Weighted cluster bounds for the t–J model on the two-leg ladder with flux π at n = 1/4

Spin-½ electrons move on an infinite one-dimensional lattice with sites A and B in each cell, and the operators c are projected so that no site is doubly occupied. Each cell's bonds, with the far end's cell offset in brackets, are of two types:
  α: A–A(1), with t = 1, J = 1; B–B(1), with t = −1, J = 1
  β (rungs): A–B, with t = 2, J = 4
Each site has three bonds.

  H = Σ_bonds [−t T_ij + J(S_i·S_j − (1/4) n_i n_j)],

with T_ij = Σ_σ (c†_iσ c_jσ + h.c.), n_i = n_i↑ + n_i↓ and S_i the spin at i. There are n = 1/4 electrons per site, or 1/2 per cell, and e is the ground-state energy per site. How well do clusters of 2 to 10 sites bound e from below?

Bounds are rounded outwards (lower ones down, upper ones up), and a tiny safety margin can shift even round values. Unless stated otherwise, gaps and percentages come from the printed numbers.

Single bonds. Sharing each site's terms equally among its bonds writes H − μ Σ n_i, with μ = −6, as a sum of two-site operators h.
  α, 2 per cell: h = −T_12 + S_1·S_2 − 0.25 n_1 n_2 + 2(n_1 + n_2). With N = 0 to 2 electrons the lowest levels are 0, 1 and 3.
  β, 1 per cell: h = −2 T_12 + 4 S_1·S_2 − n_1 n_2 + 2(n_1 + n_2). The levels are 0, 0 and 0.
A cell has ⟨Σ n_i⟩ = 0.5, so e ≥ [2 × (0) + 0 − 6 × 0.5]/2 = −1.5000.

Upper bounds come from trial states. Uncorrelated sites, filled at random, have energy −3/64. A Fermi sea with one fixed spin direction on each site (a net spin of 0.12 per site) gives e ≤ −0.6736. Matrix-product states of bond dimension 16, 40 and 100 give e ≤ −0.7212, −0.7235 and −0.7239. A gap is the distance from a lower bound to −0.7239, relative to the energy −3/64 + 0.7239 ≈ 0.6770 gained over the uncorrelated sites.

Anderson's clusters. Averaging a ground state over the lattice's symmetries keeps its energy and gives equivalent terms equal means. All sites are equivalent. Symmetries may change signs of c, so within a type a hopping on a bond of opposite t counts with a minus sign. So if a cluster operator h has the same total coefficient, for each type of term, as one cell of H − μ Σ n_i, then 2e − 0.5μ = ⟨h⟩, which is at least the lowest level λ of h over all sectors of particle number and Sᶻ. Each bound has its own best μ, and a cluster's means refer to a mixture of the lowest states of h with the right density. The table gives the lower bound on e when each total is shared equally, and when the shares are optimized. Sites are named by position, so B1 is site B of cell 1.
row | sites | shape | bonds | largest sector | equal weights | optimized | gap | seconds
(a) | A0 B0 A1 | path | 1α 1β | 6 | −1.0607 | −1.0001 | 41% | <0.1
(b) | A0 B0 A1 B1 | 4-ring | 2α 2β | 12 | −0.8091 | −0.8091 | 13% | <0.1
(c) | A0 A1 B1 A2 | star | 2α 1β | 12 | −1.2248 | −1.0001 | 41% | <0.1
(d) | A0 B0 A1 B1 A2 | 4-ring, one dangling site | 3α 2β | 30 | −0.8782 | −0.7867 | 9.3% | 0.1
(e) | A0 B0 A1 B1 A2 B2 | two 4-rings | 4α 3β | 90 | −0.8172 | −0.7803 | 8.3% | 0.1
(f) | A0 B0 A1 B1 A2 B2 A3 | two 4-rings, one dangling site | 5α 3β | 210 | −0.8644 | −0.7696 | 6.8% | 0.4
(g) | A0 B0 A1 B1 A2 B2 A3 B3 | three 4-rings | 6α 4β | 560 | −0.8096 | −0.7636 | 5.9% | 0.8
(h) | A0 B0 A1 B1 A2 B2 A3 B3 A4 | three 4-rings, one dangling site | 7α 4β | 1680 | −0.8289 | −0.7529 | 4.3% | 3
(i) | A0 B0 A1 B1 A2 B2 A3 B3 A4 B4 | four 4-rings | 8α 5β | 4200 | −0.7767 | −0.7455 | 3.2% | 5
With equal weights (c), (d), (e), (f), (g) and (h) each lose to some smaller cluster. Optimized, (f) with 7 sites beats every equal-weight row.

Number the sites as listed, from 1. Row (a) has bonds α 13, β 12. Its optimized weights, at μ = −4, round to
  h = −2 T_13 − 2 T_12 + 2 S_1·S_3 + 4 S_1·S_2 − 0.5 n_1 n_3 − n_1 n_2 + 4 n_1 + 2 n_2 + 2 n_3.
With 0, 1, 2, … electrons the lowest levels are about 0.000, 0.000, 0.40, 3.27. The proved minimum gives e ≥ [−0.0001 − 4 × 0.5]/2 ≥ −1.0001.

Row (d) has bonds α 13 24 35, β 12 34. Its optimized weights, at μ = −3.15, round to
  h = −0.82 T_13 + 0.87 T_24 − 0.31 T_35 − 0.94 T_12 − 1.06 T_34 + 1.09 S_1·S_3 + 1.08 S_2·S_4 − 0.17 S_3·S_5 + 1.86 S_1·S_2 + 2.14 S_3·S_4 − 0.74 n_1 n_3 − 0.71 n_2 n_4 + 0.95 n_3 n_5 − 0.32 n_1 n_2 − 0.68 n_3 n_4 + 1.21 n_1 + 1.5 n_2 + 1.82 n_3 + 1.6 n_4 + 0.17 n_5.
The levels are about 0.000, −0.003, −0.001, 0.21, 0.31, 1.52. The proved minimum gives e ≥ [−0.0030 − 3.15 × 0.5]/2 = −0.7890. A separate certificate, not shown, has less rounded coefficients, and its own minimum over all particle numbers gives −0.7867.

Row (e) has bonds α 13 24 35 46, β 12 34 56. Its optimized weights, at μ = −3.12, round to
  h = −(T_13 + T_35)/2 + (T_24 + T_46)/2 − 1.01(T_12 + T_56)/2 − 0.99 T_34 + (S_1·S_3 + S_3·S_5)/2 + (S_2·S_4 + S_4·S_6)/2 + 2.43(S_1·S_2 + S_5·S_6)/2 + 1.57 S_3·S_4 − 0.26(n_1 n_3 + n_3 n_5)/2 − 0.24(n_2 n_4 + n_4 n_6)/2 − 0.35(n_1 n_2 + n_5 n_6)/2 − 0.65 n_3 n_4 + 1.64(n_1 + n_5)/2 + 1.64(n_2 + n_6)/2 + 1.48 n_3 + 1.48 n_4.
The levels are about 0.000, 0.09, −0.001, 0.30, 0.42, 1.06, 1.58. The proved minimum gives e ≥ [−0.0007 − 3.12 × 0.5]/2 ≥ −0.7804. A separate certificate with less rounded coefficients gives −0.7803.

Row (g) has bonds α 13 24 35 46 57 68, β 12 34 56 78. In its certificate, at μ = −3.04, h is the sum over rows of the coefficient times the average of the operators.
operators | equal share | mean at equal shares (uncertified) | optimized coefficient, rounded
T_ij on α bonds, total −2:
  T_13, T_57 | 1/3 | 0.36 | −0.52
  −T_24, −T_68 | 1/3 | 0.36 | −0.52
  T_35 | 1/6 | 0.66 | −0.48
  −T_46 | 1/6 | 0.66 | −0.48
T_ij on β bonds, total −2:
  T_12, T_78 | 1/2 | 0.11 | −0.56
  T_34, T_56 | 1/2 | 0.06 | −1.44
S_i·S_j on α bonds, total 2:
  S_1·S_3, S_5·S_7 | 1/3 | −0.0007 | 0.18
  S_2·S_4, S_6·S_8 | 1/3 | −0.0007 | 0.2
  S_3·S_5 | 1/6 | 0.00 | 0.81
  S_4·S_6 | 1/6 | 0.00 | 0.81
n_i n_j on α bonds, total −0.5:
  n_1 n_3, n_5 n_7 | 1/3 | 0.0009 | 0.28
  n_2 n_4, n_6 n_8 | 1/3 | 0.0009 | 0.28
  n_3 n_5 | 1/6 | 0.00 | −0.53
  n_4 n_6 | 1/6 | 0.00 | −0.53
S_i·S_j on β bonds, total 4:
  S_1·S_2, S_7·S_8 | 1/2 | −0.03 | 1.21
  S_3·S_4, S_5·S_6 | 1/2 | −0.17 | 2.79
n_i n_j on β bonds, total −1:
  n_1 n_2, n_7 n_8 | 1/2 | 0.04 | 0.14
  n_3 n_4, n_5 n_6 | 1/2 | 0.23 | −1.14
n_i, total 6.08:
  n_1, n_7 | 1/4 | 0.12 | 0.65
  n_2, n_8 | 1/4 | 0.12 | 0.65
  n_3, n_5 | 1/4 | 0.38 | 2.39
  n_4, n_6 | 1/4 | 0.38 | 2.39
The levels are about 0.000, −0.007, −0.007, 0.06, −0.004, 0.27, 0.53, 0.94, 1.35. The proved minimum gives e ≥ [−0.0071 − 3.04 × 0.5]/2 ≥ −0.7636. Equal weights let ⟨−T_46⟩ exceed ⟨−T_24⟩ by 0.30, and the optimum brings both to about 0.40.

Reweighting (g) gains 0.0460, or 54% of its gap at equal weights. By the unrounded bounds of separate runs, reweighting only n_i gives 70% of that gain, only T_ij gives 65%, only n_i n_j gives 53% and only S_i·S_j gives 53%. Reweighting all but n_i gives 71%, all but T_ij gives 81%, all but n_i n_j gives 99% and all but S_i·S_j gives over 99%.

The gap 0.0397 of (g) splits among the terms of H by the difference of their uncertified means (each T as on the first bond of its type):
term | coefficient per site | mean in the bound | in the best trial state | part of the gap
T_ij on α bonds | −1 | 0.40376 | 0.34878 | 0.0550
T_ij on β bonds | −1 | 0.11141 | 0.11440 | −0.0030
S_i·S_j on α bonds | 1 | −0.00009 | −0.00071 | −0.0006
n_i n_j on α bonds | −0.25 | 0.00032 | 0.01178 | −0.0029
S_i·S_j on β bonds | 2 | −0.09304 | −0.09611 | −0.0061
n_i n_j on β bonds | −0.5 | 0.12417 | 0.12985 | −0.0028
These approximate parts add up to 0.0396.

Result: −0.7455 ≤ e ≤ −0.7239, a gap of 3.2%. The lower bound comes from row (i), by a separate certificate that is not shown. The best mean-field energy found, −0.6736, is too high by 0.0503 to 0.0719.